Where Temple's bound loses for ¹Σ⁺, ³Σ⁺ and ³Π in He₂H³⁺ (line with spacings R and 3R/2, R = 1.25 bohr)

Two electrons move in the continuum around fixed nuclei: He(1), H and He(2) lie on a line in that order, with spacings R and 3R/2, where R = 1.25. In atomic units Ĥ = h₁ + h₂ + 1/r₁₂, with h = −∇²/2 − 2/r_He(1) − 1/r_H − 2/r_He(2). Energies omit the nuclear repulsion, 2/1.25 + 2/1.875 + 4/3.125 ≈ 3.947. The point group is C∞v, of whose rotations about the z axis only multiples of 45° are used to sort the states. In each of the sectors ¹Σ⁺ (totally symmetric), ³Σ⁺ and ³Π (transforming like x), the levels are E₀ ≤ E₁ ≤ …, with each multiplet counted once. How is a trial function's residual spread over kinetic energy, and what does weighting it gain?

Bounds are rounded outwards (lower ones and ρ down, upper ones up), and gaps and percentages come from the printed numbers. Gaps, w and w·m are rounded up, and shares of ‖r‖² down.

Certified lower bounds on the levels of h include −3.549 (1σ), −3.200 (2σ), −2.221 (3σ), −1.737 (1π) and −1.343 (2π). Their sums bound the levels of Ĥ, as the repulsion is positive. Bazley's projection, 1/r₁₂ ≥ (Q r₁₂ Q)⁻¹ with Q spanned by the pairs of 44 orbitals, restores part of it:

sector | some low configurations without repulsion | Bazley's E₀ ≥ | Bazley's E₁ ≥
¹Σ⁺ | (1σ)² −7.098, 1σ 2σ −6.749, (2σ)² −6.400 | −6.422 | −6.011
³Σ⁺ | 1σ 2σ −6.749, 1σ 3σ −5.770, 2σ 3σ −5.421 | −6.381 | −5.203
³Π | 1σ 1π −5.286, 2σ 1π −4.937, 1σ 2π −4.892 | −4.826 | −4.549

For a normalized ψ of K symmetrized correlated Gaussians, λ = ⟨Ĥ⟩ is an upper bound and r = (Ĥ − λ)ψ is the residual. If λ < ρ ≤ E₁, then (Ĥ − E₀)(Ĥ − ρ) ≥ 0, which gives Temple's E₀ ≥ λ − ‖r‖²/(ρ − λ). Even with half its kinetic energy, h is certified to stay above −6.2. So with T the electrons' kinetic energy and any s > 0, Ĥ + c ≥ (T + s)/2 for c = 12.4 + s/2. Dividing the product by Ĥ + c discounts the residual's short wavelengths, and gives the weighted bound E₀ ≥ λ − μ(ρ + c)/(ρ − λ) for a certified μ ≥ 2⟨r|(T + s)⁻¹|r⟩. Both norms are rounded up far enough to cover the rounding of λ.

Both norms come from m(t) = ⟨r|exp(−tT)|r⟩, in which kinetic energies above about 1/t are damped: ‖r‖² = m(0), and μ must be at least 2∫exp(−st)m(t)dt over t > 0. That integrand is convex, so trapezoids overestimate it, and any μ ≥ Σ w·m will do. The weight w is exp(−st) times the lengths of the intervals beside t, with 2/s for the unbounded one. Each sector's first table has m for several bases, and that sum for the largest, all rounded up. Its second compares some smaller bases' gaps with their error, estimated by the height δ of their λ above the best one.

¹Σ⁺ has ρ = −6.011, s = 2 and c = 13.4:

t | m, K = 16 | m, K = 64 | m, K = 256 | w | w·m
0 | 3.23 | 0.842 | 0.117 | 5.00×10⁻⁶ | 5.85×10⁻⁷
5×10⁻⁶ | not computed | not computed | 0.00850 | 2.00×10⁻⁵ | 1.70×10⁻⁷
2×10⁻⁵ | not computed | not computed | 0.00350 | 9.50×10⁻⁵ | 3.33×10⁻⁷
0.0001 | not computed | 0.127 | 0.00110 | 0.000480 | 5.28×10⁻⁷
0.0005 | 1.04 | 0.0466 | 0.000320 | 0.00190 | 6.08×10⁻⁷
0.002 | 0.492 | 0.0169 | 0.000111 | 0.00947 | 1.06×10⁻⁶
0.01 | 0.189 | 0.00450 | 3.08×10⁻⁵ | 0.0471 | 1.46×10⁻⁶
0.05 | 0.0405 | 0.000892 | 5.59×10⁻⁶ | 0.172 | 9.62×10⁻⁷
0.2 | 0.00724 | 0.000149 | 7.35×10⁻⁷ | 0.637 | 4.69×10⁻⁷
1 | 0.000697 | 1.39×10⁻⁵ | 5.05×10⁻⁸ | 0.244 | 1.24×10⁻⁸

The sum is at most 6.19×10⁻⁶. With μ = 6.19×10⁻⁶ and λ = −6.412415 the gap is 6.19×10⁻⁶·7.389/0.401415 ≤ 0.000114, against Temple's 0.117/0.401415 ≤ 0.292. So E₀ ∈ [−6.412529, −6.412415].

K | λ | δ | ‖r‖² | μ | Temple gap/δ | weighted gap/δ
4 | −6.277 | 0.135 | 7.75 | 0.212 | 216 | 44
8 | −6.363 | 0.0494 | 6.16 | 0.0898 | 354 | 38
16 | −6.398 | 0.0144 | 3.23 | 0.0290 | 580 | 38

³Σ⁺ has ρ = −5.203, s = 2 and c = 13.4:

t | m, K = 16 | m, K = 64 | m, K = 256 | w | w·m
0 | 3.11 | 0.565 | 0.0935 | 1.00×10⁻⁶ | 9.35×10⁻⁸
1×10⁻⁶ | not computed | not computed | 0.0111 | 5.00×10⁻⁶ | 5.55×10⁻⁸
5×10⁻⁶ | not computed | not computed | 0.00339 | 1.90×10⁻⁵ | 6.45×10⁻⁸
2×10⁻⁵ | not computed | 0.124 | 0.00121 | 9.50×10⁻⁵ | 1.15×10⁻⁷
0.0001 | not computed | 0.0490 | 0.000363 | 0.000480 | 1.75×10⁻⁷
0.0005 | 0.793 | 0.0164 | 0.000123 | 0.00190 | 2.34×10⁻⁷
0.002 | 0.289 | 0.00524 | 4.87×10⁻⁵ | 0.00947 | 4.62×10⁻⁷
0.01 | 0.0879 | 0.00136 | 1.46×10⁻⁵ | 0.0471 | 6.88×10⁻⁷
0.05 | 0.0178 | 0.000305 | 2.45×10⁻⁶ | 0.172 | 4.22×10⁻⁷
0.2 | 0.00324 | 5.28×10⁻⁵ | 2.74×10⁻⁷ | 0.637 | 1.75×10⁻⁷
1 | 0.000398 | 4.29×10⁻⁶ | 1.32×10⁻⁸ | 0.244 | 3.23×10⁻⁹

The sum is at most 2.49×10⁻⁶. With μ = 2.49×10⁻⁶ and λ = −6.3746241 the gap is 2.49×10⁻⁶·8.197/1.1716241 ≤ 0.0000175, against Temple's 0.0935/1.1716241 ≤ 0.0799. So E₀ ∈ [−6.3746416, −6.3746241].

K | λ | δ | ‖r‖² | μ | Temple gap/δ | weighted gap/δ
2 | −6.002 | 0.373 | 8.86 | 0.567 | 30 | 16
4 | −6.260 | 0.115 | 7.71 | 0.200 | 63 | 13
8 | −6.342 | 0.0326 | 5.46 | 0.0594 | 147 | 13
32 | −6.3736 | 0.00102 | 1.73 | 0.00249 | 1449 | 17
64 | −6.37451 | 0.000114 | 0.565 | 0.000280 | 4231 | 17

³Π has ρ = −4.549, s = 2 and c = 13.4 (its Gaussians also reach ³Φ, which Bazley's bound puts above −4.115):

t | m, K = 16 | m, K = 64 | m, K = 256 | w | w·m
0 | 1.64 | 0.448 | 0.121 | 2.00×10⁻⁵ | 2.42×10⁻⁶
2×10⁻⁵ | not computed | not computed | 0.00663 | 0.000100 | 6.63×10⁻⁷
0.0001 | not computed | 0.0908 | 0.00239 | 0.000480 | 1.15×10⁻⁶
0.0005 | 0.541 | 0.0367 | 0.000929 | 0.00190 | 1.77×10⁻⁶
0.002 | 0.234 | 0.0123 | 0.000433 | 0.00947 | 4.11×10⁻⁶
0.01 | 0.0883 | 0.00411 | 0.000175 | 0.0471 | 8.25×10⁻⁶
0.05 | 0.0258 | 0.00104 | 5.07×10⁻⁵ | 0.172 | 8.73×10⁻⁶
0.2 | 0.00614 | 0.000175 | 9.22×10⁻⁶ | 0.637 | 5.88×10⁻⁶
1 | 0.000466 | 1.25×10⁻⁵ | 5.73×10⁻⁷ | 0.244 | 1.40×10⁻⁷

The sum is at most 3.32×10⁻⁵. With μ = 3.32×10⁻⁵ and λ = −4.82010 the gap is 3.32×10⁻⁵·8.851/0.27110 ≤ 0.00109, against Temple's 0.121/0.27110 ≤ 0.447. So E₀ ∈ [−4.82119, −4.82010].

K | λ | δ | ‖r‖² | μ | Temple gap/δ | weighted gap/δ
2 | −4.664 | 0.156 | 4.42 | 0.207 | 246 | 102
4 | −4.730 | 0.0901 | 3.21 | 0.0920 | 197 | 50
8 | −4.790 | 0.0301 | 2.33 | 0.0467 | 321 | 57
16 | −4.810 | 0.0101 | 1.64 | 0.0167 | 622 | 56

At most 2.72 m(t) of ‖r‖² can lie at kinetic energies T < 1/t, so the rest lies higher. That share is shown for the largest basis, using a lower bound on its ‖r‖². The table also gives the factors by which the error and the two norms fall as K grows, and the enclosure's width relative to the ionization energy (the ion's ground energy, from a separate trial function, less this level's upper bound: −3.547 + 6.412 = 2.865 for ¹Σ⁺, −3.547 + 6.374 = 2.827 for ³Σ⁺, −3.547 + 4.820 = 1.273 for ³Π).

sector | share of ‖r‖² | K | δ falls by | μ by | ‖r‖² by | width | seconds for the largest basis
¹Σ⁺ | 1 − 2.72·0.00850/0.116 ≥ 80% at T > 200000 | 4 → 16 | 9.4 | 7.3 | 2.4 | 0.0040% | 29
³Σ⁺ | 1 − 2.72·0.00339/0.0933 ≥ 90% at T > 200000 | 8 → 64 | 286 | 212 | 9.7 | 0.00062% | 29
³Π | 1 − 2.72·0.00663/0.120 ≥ 84% at T > 50000 | 4 → 16 | 8.9 | 5.5 | 2.0 | 0.086% | 49